Bosons with density-assisted hopping on the triangular lattice at filling 1

Each site of the infinite triangular lattice holds any number of bosons, n = b†b. A site has 6 neighbours.
H = −Σ_⟨ij⟩ K_ij + Σ u_i, with K_ij = b_i†b_j + ½b_i†(n_i + n_j)b_j + h.c. and u = 15n(n − 1).
Bound e, the lowest energy per site at mean density ⟨n⟩ = 1.

Bounds and percentage ranges are rounded outwards (lower ends down, upper ends up). Gaps and other percentages come from the printed numbers.

Anderson's bound writes H as a sum of overlapping cluster Hamiltonians h, each at least its lowest level. Single bonds need no chemical potential here. Each h conserves N = Σ n, so small N can be diagonalized (levels at or near the minimum are rounded down, to certified floors). For the tail of large N, h is bounded by a sum of one-site floors, since K_ij ≤ κ_i + κ_j with κ = ½n + n².
A bond has h = −K₁₂ + (1/6)(u₁ + u₂). On |1, 1⟩, |2, 0⟩ (symmetrized) it is [0, −3; −3, 5]. For N = 0…3 the lowest levels are 0, −1, −1.4052, 0.19. For whole n the floor is 1.5n² − 3n ≥ 2n − 4 on each end, so h ≥ 2N − 8, which is at least 0 from N = 4 on. So e ≥ 3 × (−1.4052) ≥ −4.216.

For the star of bonds around a site, let h be 0.56u − 3.15n at the centre, plus the mean of 0.44u − 0.53n − 3K over its 6 neighbours. For N = 0…10 the lowest levels are 0, −3.58, −4.449, −5.141, −5.684, −6.077, −6.2982, −6.2988, −5.964, −5.321, −4.409, and none is below −3.249 from there to N = 15. For whole n the floor is 5.4n² − 13.05n ≥ 1.6n − 9.25 on the centre and 0.6n² − (863/600)n ≥ 1.6n − 3.715 on each of 6 tips, so h ≥ 1.6N − 31.54, which is at least −5.94 from N = 16 on. The stars add up to H with u replaced by u − 3.68n, so e ≥ 3.68 − 6.2988 ≥ −2.619.

Trial states bound e from above. The best Gutzwiller product of one-site states that was found has probabilities P(0), P(1), … ≈ 0.156, 0.696, 0.140, 0.008, <0.001, … with |⟨b⟩| = 0.83. From its unrounded amplitudes, on-site energy 4.9542 and hopping −6.9671 give e ≤ −2.012. Products of clusters of 2 sites, holding 1/6 of the bonds, give −2.035. Those of 3 sites, holding 1/3 of the bonds, give −2.064. Those of 4 sites, holding 5/12 of the bonds, give −2.080.

In the table, a cluster's bonds first have equal weights within a class, each with its share of its ends. Then each u, n and bond gets its own weight. The chemical potential is optimized for every entry. Sectors up to the listed N are certified one by one, on symmetric states, which hold the lowest level by Perron–Frobenius. A star's rim is the bonds among its tips. Gaps from the reweighted bounds to −2.080 are relative to T = 6.90, the size of the hopping energy in the cluster product.
clusters | sites | N ≤ | states in the largest sector | e ≥ (equal) | e ≥ (reweighted) | gap | seconds
bonds | 2 | 24 | 13 | −4.216 | −4.216 | 31% | 0.04
triangles | 3 | 7 | 8 | −3.479 | −3.479 | 20% | 0.03
two triangles on one bond | 4 | 8 | 55 | −3.132 | −3.104 | 15% | 0.09
stars | 7 | 17 | 797 | −2.644 | −2.619 | 7.8% | 0.5
stars with their rims | 7 | 17 | 8925 | −2.701 | −2.619 | 7.8% | 5

Once averaged over the lattice's symmetries, a state has the same ⟨n⟩, ⟨u⟩ and ⟨K⟩ throughout each class, and reweighting exploits that. The optimum of the equally weighted stars with their rims has these uncertified averages:
part | averages | its best share of the class's u or K
α: 1 site of degree 6 | ⟨n⟩ = 1.00, ⟨u⟩ = 4.22 | 0.55
β: 6 sites of degree 3 | ⟨n⟩ = 1.00, ⟨u⟩ = 3.81 | 0.45
6 bonds α–β | ⟨K⟩ = 2.20 | 0.98
6 bonds β–β | ⟨K⟩ = 2.21 | 0.02
After reweighting, ⟨u⟩ = 4.13 on sites and ⟨K⟩ = 2.25 on bonds. Leaving the weights of n, of u or of the bonds unoptimized gives −2.668, −2.701 or −2.696. With all weights free, also making equivalent sites agree on every P(n) up to n = 4 adds nothing visible. At the reweighted optimum (−2.619) the 7-site cluster has N = 7, and P(n) ≈ 0.132, 0.740, 0.123, 0.005, <0.001, … on a site of degree 6, against 0.152, 0.703, 0.137, 0.008, <0.001, … in the cluster product. Thus −2.619 ≤ e ≤ −2.080, and the Gutzwiller bound is too high by 0.98% to 8.8% of T.

With the hopping scaled by s, using reweighted stars:
s | e ≥ | Gutzwiller e ≤ | its largest |⟨b⟩|
1/4 | −0.072 | 0.000 | 0
1/2 | −0.384 | 0.000 | 0
3/4 | −1.189 | −0.540 | 0.68
5/4 | −4.481 | −3.934 | 0.90
As e is concave in s, the true hopping energy at s = 1 is at least (−4.481 + 2.08)/0.25 = −9.604 and at most (−2.08 + 1.189)/0.25 = −3.564.